Three proposed lower bounds for masses 5, 1 and ∞ and charges −1, −3/4 and 5

In the 3D continuum (ħ = 1), three particles with masses 5, 1 and ∞ and charges −1, −3/4 and 5 have
H = p₁²/10 + p₂²/2 + 3/(4r₁₂) − 5/r₁₃ − 15/(4r₂₃).
E is the bottom of the spectrum, with particle 3 fixed.
Test these claims.
(a) The state exp(−25r₁₃ − 15r₂₃/4) minimizes the rest of H, and any change to it costs energy, so adding its repulsion gives E ≥ −2225/32 + (3/4)·3.630.
(b) The exact ground state has ⟨1/r₁₂⟩ ≥ 1/(⟨r₁₃⟩ + ⟨r₂₃⟩), and 1s orbitals have ⟨r⟩ = 0.06 and 0.4, so E ≥ −2225/32 + (3/4)/(0.06 + 0.4).
(c) In exp(−25r₁₃ − 15r₂₃/4), H has a mean of −66.8082 and a variance of 6.623. Free particles have energy 0, so by Temple's inequality E ≥ −66.8082 − 6.623/66.8082.

Final and intermediate bounds are rounded outwards (lower ones down, upper ones up) unless marked otherwise, with their coefficients rounded in the safe direction, a claim's repulsion down and a claim's variance up. The gap comes from the printed bounds.

1. A trial state. Any state's mean energy bounds E from above. Put r₁₂ = x + y, r₁₃ = x + z, r₂₃ = y + z, with volume r₁₂r₁₃r₂₃ dx dy dz. For the weight exp(−αx − βy − γz), let Π = αβγ. In units of 1/Π³, the overlap (the integral of 1) is 2(α + β + γ)(αβ + αγ + βγ) − 4Π, and the integral of 1/r₁₂ is 2α²β² + (α + β + γ)Π. By parts, ψ = e^(−F) has ⟨p²⟩ = ⟨∇²F⟩/2. Take ψ = exp(−4r₁₃ − r₂₃/2).
ψ² has (α, β, γ) = (8, 1, 9), Π = 72 and overlap 2·18·89 − 4·72 = 2916. 1/r₁₂ gives 2·8² + 1296 = 1424, 1/r₁₃ gives 2·72² + 1296 = 11664 and 1/r₂₃ gives 2·9² + 1296 = 1458.
Then p₁² gives 4·11664 = 46656 and p₂² gives (1/2)·1458 = 729. The kinetic energy is 0.1·46656 + (1/2)·729 = 5030.1 and the net attraction is −(3/4)·1424 + 5·11664 + (15/4)·1458 = 125439/2.
Multiplying the exponents by λ gives ⟨H⟩ ≤ 1.725λ² − 21.5087λ. At λ ≈ 6.234, E ≤ −21.5087²/(4·1.725) ≤ −67.046.

2. A bound that holds. Without 3/(4r₁₂) the ground state is exp(−25r₁₃ − 15r₂₃/4), at −125/2 − 225/32 = −2225/32, and the next level is 675/128 higher. The bare ground state has ⟨r₁₂⟩ = 3/50 + 3/(15/2) − (3·25² + 7·25·(15/4) + 3·(15/4)²)/(2·(115/4)³) ≤ 0.4059, so by Cauchy–Schwarz 3/(4r₁₂) is at least (3/4)/0.4059 times its projector. That lifts this one state and leaves the next level where it is.
E ≥ −2225/32 + min((3/4)/0.4059, 675/128) ≥ −67.684.

3. The claims.
(a) comes to −66.809 (rounded down), and is false: the trial state lies at least 0.237 below it. A small change costs only at second order, and lowers the repulsion at first order. First-order perturbation theory is an upper bound.
(b) comes to −67.900 (rounded up). That's true, as E ≥ −67.684, but the argument fails. Those radii belong to the bare orbitals, and nothing here bounds the exact state's.
(c) comes to −66.908 (rounded down), and is false: the trial state lies at least 0.138 below it. Temple needs the rest of the spectrum to lie above 0, but a continuum already starts at −125/2.

Result: −67.684 ≤ E ≤ −67.046. The gap is 0.95% of the trial state's total binding, 67.046.